Ising model on the cubic lattice of linked octahedra, with J₁, J₂, W and h

The infinite cubic lattice of linked octahedra consists of the integer points (x, y, z) with exactly two coordinates divisible by 3, with metric R² = x² + y² + z². Each site has a spin σ = ±1, and H = Σ J σᵢσⱼ + Σ W σᵢσⱼσₖ − Σ h σᵢ, counting each pair once, with couplings labelled by symmetry class. W acts on every image of the triangle (1,0,0), (2,0,0), (0,1,0) (4 per site).

class | R² | example | pairs per site
1 | 1 | (1,0,0) to (2,0,0) | 1/2
2 | 2 | (1,0,0) to (0,1,0) | 2

Bound the ground-state energy per site, E₀, for (J₁, J₂, W, h) = (12, 5, −1, 1), (4, 1, −1, 1) and (5, −3, 1, 3).

With spatial averages M = ⟨σ⟩, C = ⟨σᵢσⱼ⟩ and T = ⟨σᵢσⱼσₖ⟩, the energy per site is E = (1/2)J₁C₁ + 2J₂C₂ + 4WT − hM. An inequality that holds in every state of a small cluster can be averaged over all the cluster's symmetry images. That makes it a linear constraint on these moments in any configuration, periodic or not. Below, a, b, c, … are the values on a cluster's sites, in order, and brackets give the classes of their pairs. Each step adds a constraint that the last optimum violates, and minimizes E again. The steps were picked from a wider search, with the final certificate known.

For (12, 5, −1, 1), E = −M + 6C₁ + 10C₂ − 4T. Term by term, E ≥ −21 at the moments (M, C₁, C₂, T) = (1, −1, −1, 1).
On the pair a (1,0,0), b (2,0,0) [in class 1], L₁ = ⟨(1−a)(1−b)⟩ = 1 − 2M + C₁ ≥ 0. It was −2 at the last optimum; now linear programming gives E ≥ −20 at (0, −1, −1, 1).
On the equilateral triangle a (1,0,0), b (0,1,0), c (0,0,1) [all pairs in class 2], ⟨(a+b+c)²⟩ = 3 + 6C₂ ≥ 1, as the sum is odd, so L₂ = 1 + 3C₂ ≥ 0. It was −2; now E ≥ −40/3 at (0, −1, −1/3, 1).
On (1,0,0), (2,0,0), (0,1,0) [ab in class 1; abc in T], ⟨(1−a)(1−b)(1−c) + (1+a)(1+b)(1−c)⟩ = 2 − 2M + 2C₁ − 2T, so L₃ = 1 − M + C₁ − T ≥ 0. It was −1; now E ≥ −37/3 at (−1, −1, −1/3, 1).
On the sites of L₁, L₄ = ⟨(1+a)(1+b)⟩ = 1 + 2M + C₁ ≥ 0. It was −2; now E ≥ −28/3 at (0, −1, −1/3, 0).
The certificate is E + 28/3 = (10/3)L₂ + 4L₃ + (3/2)L₄ + (1/2)(1 + C₁), in which no term is negative. From above, a search of periodic cells suggests σ = −1 only where 3x + y + z ≡ 0, 1, 5 mod 6 (12-site cell). Per cell 6 of 6 and 16 of 24 pairs are antiparallel, which matches the optimum, so E₀ = −28/3.
Relative to the ordering energy (a uniformly random configuration’s energy minus this one’s), 28/3, the gap went 125%, 114%, 43%, 32%, 0, and dropping one constraint reopens it to 71% (L₂), 43% (L₃) or 32% (L₄). For general couplings the multipliers are 2J₂/3 on L₂, −4W on L₃, (−4W − h)/2 on L₄ and (J₁ + 12W + h)/2 on (1 + C₁). Varying h alone, the proof holds for 0 ≤ h ≤ 4.

For (4, 1, −1, 1), E = −M + 2C₁ + 2C₂ − 4T. With L₁ to L₄, E ≥ −5 at (−1/3, −1/3, −1/3, 1).
On the tetrahedron a (1,0,0), b (2,0,0), c (0,1,0), d (0,0,1), add these lines, whose means follow the arrows:
  cd → C₂
  −(abc + abd) → −2T
Over 2⁴ states the least sum is −1, so L₅ = 1 + C₂ − 2T ≥ 0. It was −4/3; now E ≥ −31/9 at (−1/9, −7/9, −1/3, 1/3).
The certificate is E + 31/9 = (5/18)L₂ + (5/3)L₃ + (1/3)L₄ + (7/6)L₅. Take σ = +1 only at (0,0,−1), (3,3,−1), (3,−1,0), (2,0,0), (4,0,0), (3,1,0), (0,2,0), (−1,3,0), (1,3,0), (0,4,0), (0,0,1), (3,3,1), (3,0,2), (−1,0,3), (1,0,3), (0,2,3), (3,2,3), (−1,3,3), (1,3,3), (0,4,3), (3,4,3), (3,0,4), with periods (6,0,0), (0,6,0), (0,0,6) (48-site cell). Per cell 22 of 24 and 64 of 96 pairs are antiparallel, and the moments are (−1/12, −5/6, −1/3, 1/4), so −31/9 ≤ E₀ ≤ −13/4. The gap, (7/6)·(1/6) = 7/36, comes from L₅ = 1/6. The search did not close it.
Relative to the ordering energy, 13/4, the gap went 54%, 6.0%, and dropping one constraint widens it to 23% (L₂), 23% (L₃), 13% (L₄) or 54% (L₅). The simpler choice of σ = +1 only at (0,0,−1), (0,−1,0), (0,1,0), (3,1,0), (2,3,0), (0,0,1), (0,3,1), (3,0,2), (1,0,3), (0,2,3), with periods (3,3,3), (3,−3,3), (−3,3,3) (24-site cell) has moments (−1/6, −2/3, −1/3, 1/3), so the certificate's nonzero term is L₃ = 1/6, and it lies (5/3)·(1/6) = 5/18 above the lower bound.

For (5, −3, 1, 3), E = −3M + (5/2)C₁ − 6C₂ + 4T. With L₁ to L₅, E ≥ −25/2 at (0, −1, 1, −1).
On (1,0,0), (2,0,0), (0,1,0) [ac in class 2; abc in T], ⟨(1−a)(1−b)(1+c) + (1+a)(1−b)(1−c)⟩ = 2 − 2M − 2C₂ + 2T, so L₆ = 1 − M − C₂ + T ≥ 0. It was −1; now E ≥ −17/2 at (0, −1, 1, 0).
The certificate is E + 17/2 = (1/2)L₄ + 4L₆ + 2(1 + C₁) + 2(1 − C₂). Take σ = −1 only where x + y + z ≡ 0 mod 2 (12-site cell). Per cell 6 of 6 and 0 of 24 pairs are antiparallel, which matches the optimum, so E₀ = −17/2.
Relative to the ordering energy, 17/2, the gap went 47%, 0, and dropping one constraint reopens it to 12% (L₄) or 47% (L₆). For general couplings the multipliers are (4W − h)/2 on L₄, 4W on L₆, (J₁ − 4W + h)/2 on (1 + C₁) and −2J₂ − 4W on (1 − C₂). Varying h alone, the proof holds for −1 ≤ h ≤ 4.

The searches whose results were kept took 0.7 s.